Extended Bose–Hubbard model on the honeycomb lattice at fixed chemical potential: moment bootstrap

Each site of the infinite honeycomb lattice holds any number of bosons, n = b†b. A site has 3 neighbours.
H = −Σ_⟨ij⟩ (b_i†b_j + h.c.) + 4 Σ_⟨ij⟩ n_i n_j + 6 Σ n_i(n_i − 1) − 13 Σ n_i.
Bound e, the lowest energy per site over all particle numbers.

Bounds and proved ranges are rounded outwards (lower ends down, upper ends up). Gaps come from the rounded bounds.

For a first lower bound, dropping (b_i − b_j)†(b_i − b_j) ≥ 0 and n_i n_j ≥ 0 from every bond leaves 6n(n − 1) − 16n on each site. For n = 0, 1, 2, … this convex function starts 0, −16, −20, −12, 8, so e ≥ −20.

Trial states give the upper bounds −7.45 from a mean-field product with ⟨n⟩ = 0.88 and |⟨b⟩| = 0.66; −7.71 from a product of clusters of 4 sites.

The bootstrap works with the moments of a large periodic lattice's ground state, which stays a ground state when averaged over the space group, complex conjugation and the global phase. Let 1 be a neighbour of site 0, and average over the choices. Then
e = −13⟨n⟩ + 6⟨b†²b²⟩ − 3⟨b₀†b₁⟩ + 6⟨n₀n₁⟩.
Minimizing this under constraints that the ground state obeys gives a lower bound. For any operators O, the matrix ⟨O†O′⟩ is positive (positivity), and ⟨[H, O]⟩ = 0 (stationarity). As no O can lower the energy, the matrix G(O, O′) = ½⟨O†[H, O′] + O′†[H, O]⟩ is positive too (stability). For example,
G(b, b) = 13⟨n⟩ − 12⟨b†²b²⟩ + 3⟨b₀†b₁⟩ − 12⟨n₀n₁⟩
G(b†, b†) = −13 + 23⟨n⟩ + 12⟨b†²b²⟩ − 3⟨b₀†b₁⟩ + 12⟨n₀n₁⟩
G(n, n) = 3⟨b₀†b₁⟩
G(b², b²) = 14⟨b†²b²⟩ − 24⟨b†³b³⟩ + 6⟨b₀†²b₀b₁⟩ − 24⟨b₀†²b₁†b₀²b₁⟩
G(b†b², b†b²) = ⟨b†²b²⟩ − 23⟨b†³b³⟩ − 12⟨b†⁴b⁴⟩ + 6⟨b₀†²b₀b₁⟩ − 12⟨b₀†²b₁†b₀²b₁⟩ + 3⟨b₀†³b₀²b₁⟩ − 12⟨b₀†³b₁†b₀³b₁⟩
G(b†², b†²) = −28 + 136⟨n⟩ + 130⟨b†²b²⟩ + 24⟨b†³b³⟩ − 12⟨b₀†b₁⟩ + 96⟨n₀n₁⟩ − 6⟨b₀†²b₀b₁⟩ + 24⟨b₀†²b₁†b₀²b₁⟩
G(b, b†b²) = ⟨b†²b²⟩ − 12⟨b†³b³⟩ + 3⟨b₀†²b₀b₁⟩ − 12⟨b₀†²b₁†b₀²b₁⟩

The first rung is positivity for the operators 1, b₀², b₀³, and b, b† and n on site 0 and its 3 neighbours. Later rungs add stationarity and stability, which grow with the moments in use, and these groups of operators with their adjoints (not counting any that the first rung has):
hops (24 operators): b_i†b_j, n_j on bonds with an end within one step
far (30 operators): b within three steps
two-step (18 operators): b_i†b_k for two-step paths that contain site 0
cubics (104 operators): b_i, n_i b_i, n_i b_j, b_i†b_j² on the hops' bonds
pairs (37 operators): b_i², b_i b_j there
quartics (55 operators): b_i†²b_i², b_i†²b_i b_j, n_i n_j there
integers: ⟨O†(n₀ − m)(n₀ − m − 1)O′⟩ is positive, for m = 0…3 and O of degree 2 or less
Each dual certificate is checked in interval arithmetic. Its residual is controlled by a priori bounds ⟨b†ᵏbᵏ⟩ ≤ 2.4, 3.2, 2.9, 1.6, … for k = 1, 2, …, which follow from G(bᵏ, bᵏ) ≥ 0.

Each row keeps the earlier constraints. Where there was a choice, the first column shows the gap that each candidate would leave, and the best was taken. Gaps to −7.71 are relative to the size of the best trial state's hopping energy, which is 1.54.
gap if added | added | moments | largest matrix | e ≥ | gap | seconds (other candidates excluded)
– | first rung | 7 | 5 | −10.09 | 155% | 0.03
– | stationarity and stability | 15 | 5 | −10.09 | 155% | 0.03
hops 49%, far 155%, two-step 155%, cubics 102%, pairs 155%, quartics 155%, integers 155% | hops | 159 | 29 | −8.46 | 49% | 0.2
far 49%, two-step 47%, cubics 44%, pairs 45%, quartics 44%, integers 49% | quartics | 390 | 84 | −8.38 | 44% | 0.7
far 43%, two-step 42%, cubics 40%, pairs 41%, integers 42% | cubics | 1636 | 84 | −8.32 | 40% | 9
far 39%, two-step 37%, pairs 39%, integers 38% | two-step | 1909 | 102 | −8.28 | 37% | 15
far 37%, pairs 37%, integers 36% | integers | 1983 | 102 | −8.27 | 36% | 16
far 36%, pairs 36% | far | 2164 | 102 | −8.26 | 36% | 18
– | pairs | 2284 | 102 | −8.26 | 36% | 21
The last rung has 113 stationarity equations. Its gap is 49% without hops, 44%* without quartics, 44% without stability, 38% without cubics, 38% without two-step and still 36% without any one of integers, stationarity, far or pairs. An asterisk means that the solver stalled short of the optimum, and the entry is the best that was certified with those constraints or some of them.

Some optimal moments of the first and last rungs follow. They are uncertified, and quantities at an optimum use their unrounded values. Extremizing a moment on the last rung, with the energy held below the best trial state's, proves a range for it. A dash marks a first-rung moment that isn't in e, or a range that wasn't calculated.
moment | first rung | last rung | proved range
⟨n⟩ | 0.92 | 0.86 | 0.67 to 1.03
⟨b†²b²⟩ | 87.03 | 0.21 | 0.03 to 0.80
⟨b₀†b₁⟩ | 0.92 | 0.58 | 0.20 to 0.75
⟨n₀n₁⟩ | −86.267 | 0.567 | –
⟨b†³b³⟩ | – | 0.023 | –
At the last optimum, G(b, b†b²)² ≤ G(b, b) G(b†b², b†b²) reads 0.152² ≤ 3.57 × 0.677. The bounds leave open whether the density is exactly 1. In all, −8.26 ≤ e ≤ −7.71.

With stationarity, stability, hops, quartics and cubics added, at other chemical potentials:
coefficient of Σ n | e ≥ | trial state's e | ⟨n⟩
−7 | −3.94 | −3.59 | 0.45 to 0.76
−10 | −5.93 | −5.36 | 0.52 to 0.91
−16 | −11.08 | −10.60 | 0.81 to 1.14
−19 | −14.22 | −13.61 | 0.92 to 1.28